Free energy of the spin-½ transverse-field Ising ferromagnet on the edge-decorated diamond lattice at T = 2

The infinite edge-decorated diamond lattice has sites A to F in each cell (x,y,z). The bonds are A–B, A–F(0,0,−1), B–C, B–D, B–E(−1,0,0), C–F(0,−1,0), D–F, E–F and their translates, where a bare letter means cell 0. Each site has Pauli matrices X, Y, Z, and H is the sum of −XᵢXⱼ over bonds and −Zᵢ over sites. Bound f = −T ln tr e^(−H/T) per site.

Bounds are rounded outwards (lower ones down, upper ones up). Gaps and their scale Δ come from the printed numbers, and Δ is rounded up.

Cover the lattice with copies of a tile of N sites. The product of their Gibbs states gives Nf ≤ −T ln tr e^(−H_tile/T) + ⟨cut bonds⟩ (Gibbs–Bogoliubov). For a lower bound, put bonds related by H's symmetries in one class, and divide each coupling in the tile by the share of its class that the tiles keep. H is then the mean of that tiling's symmetric images, and as f is concave in H, Nf is at least the scaled tile's free energy.

The tile 1 = A, 2 = B, 3 = C, 4 = D, 5 = E, 6 = F has the trace e^(3.66) + e^(3.44) + e^(2.88) + e^(2.67) + e^(2.38) + … ≈ 221.46, and the cut bonds average zero, so f ≤ −1.8000. Scaling 1–2, 2–3, 2–4, 4–6, 5–6 by 8/5 makes the trace e^(4.70) + e^(4.65) + e^(3.60) + e^(3.55) + e^(2.95) + … ≈ 473.82, so f ≥ −2.0537.

Now order the sites by z, then y, then x, then letter. Give each a shield, a few earlier sites, and let h be its bonds to earlier sites plus its field. By strong subadditivity, f is at least the mean over sites of ⟨h⟩ − T[S(site and shield) − S(shield)]. Each term alone is at least −T ln λmax(R), where R is e^(−h/T) traced over the site.
A has the earlier neighbour F(0,0,−1), and R = 2.521. Its shield then grows by E(−1,0,0), F(0,−1,0), F(1,−1,0).
B has the earlier neighbours A, E(−1,0,0), and R has eigenvalues 2.255 (×2), 3.386 (×2). Its shield then grows by F(0,−1,0), F(1,−1,0).
C has the earlier neighbours B, F(0,−1,0), and R has eigenvalues 2.255 (×2), 3.386 (×2).
D has the earlier neighbour B, and R = 2.521. Its shield then grows by F(1,−1,0), F(0,1,−1), F(1,0,−1).
E has no earlier neighbour, and R = 2.255. Its shield then grows by D, F(1,−1,0), F(1,0,−1), F(0,1,−1).
F has the earlier neighbours E, D, and R has eigenvalues 2.255 (×2), 3.386 (×2). Its shield then grows by F(0,1,−1), F(−1,0,0).
So −(1/3) ln(2.521 × 3.386 × 3.386 × 2.521 × 2.255 × 3.386) gives f ≥ −2.11. The Markov entropy decomposition instead minimizes that mean over density matrices that agree wherever their images under H's symmetries overlap, with shields grown to k sites. Its gap to the best tiling's f ≤ −1.8000 is given relative to Δ = 0.523, the most that the best lower bound lets f lie below −T ln 2.
k | unknown averages | f ≥ | gap/Δ | time
1 | 21 | −1.9578 | 30% | 0.2 s
2 | 51 | −1.9448 | 28% | 0.2 s
3 | 199 | −1.9133 | 22% | 0.7 s
4 | 1007 | −1.9089 | 21% | 4 s

These are some uncertified averages in the density matrices that attain those bounds, with a dash where none of them holds the sites.
average | k = 1 | k = 2 | k = 4
⟨XX⟩ on A, B | 0.500 | 0.475 | 0.423
⟨Z⟩ on A | 0.394 | 0.397 | 0.404
⟨Z⟩ on B | 0.330 | 0.331 | 0.359
⟨XX⟩ on A, E(−1,0,0) | 0.373 | 0.261 | 0.200
⟨XX⟩ on F(0,0,−1), E(−1,0,0) | – | 0.198 | 0.125
⟨XX⟩ on B, F(0,−1,0) | 0.896 | 0.895 | 0.213
⟨XX⟩ on D, F(1,−1,0) | – | 0.418 | 0.124
⟨XX⟩ on B, F(1,−1,0) | – | 0.820 | 0.264

With translations as the only lattice symmetry, k = 3 gives −1.9170. For comparison, the high-temperature series −T ln 2 − (7/6)T⁻¹ + (23/36)T⁻³ is no bound. It is set beside the bounds on f here.
T | k = 3 ≥ | tiles ≤ | series
8 | −5.690 | −5.658 | −5.690
4 | −3.056 | −2.995 | −3.054
2 | −1.914 | −1.800 | −1.890
1 | −1.577 | −1.366 | −1.221
1/2 | −1.544 | −1.253 | 2.431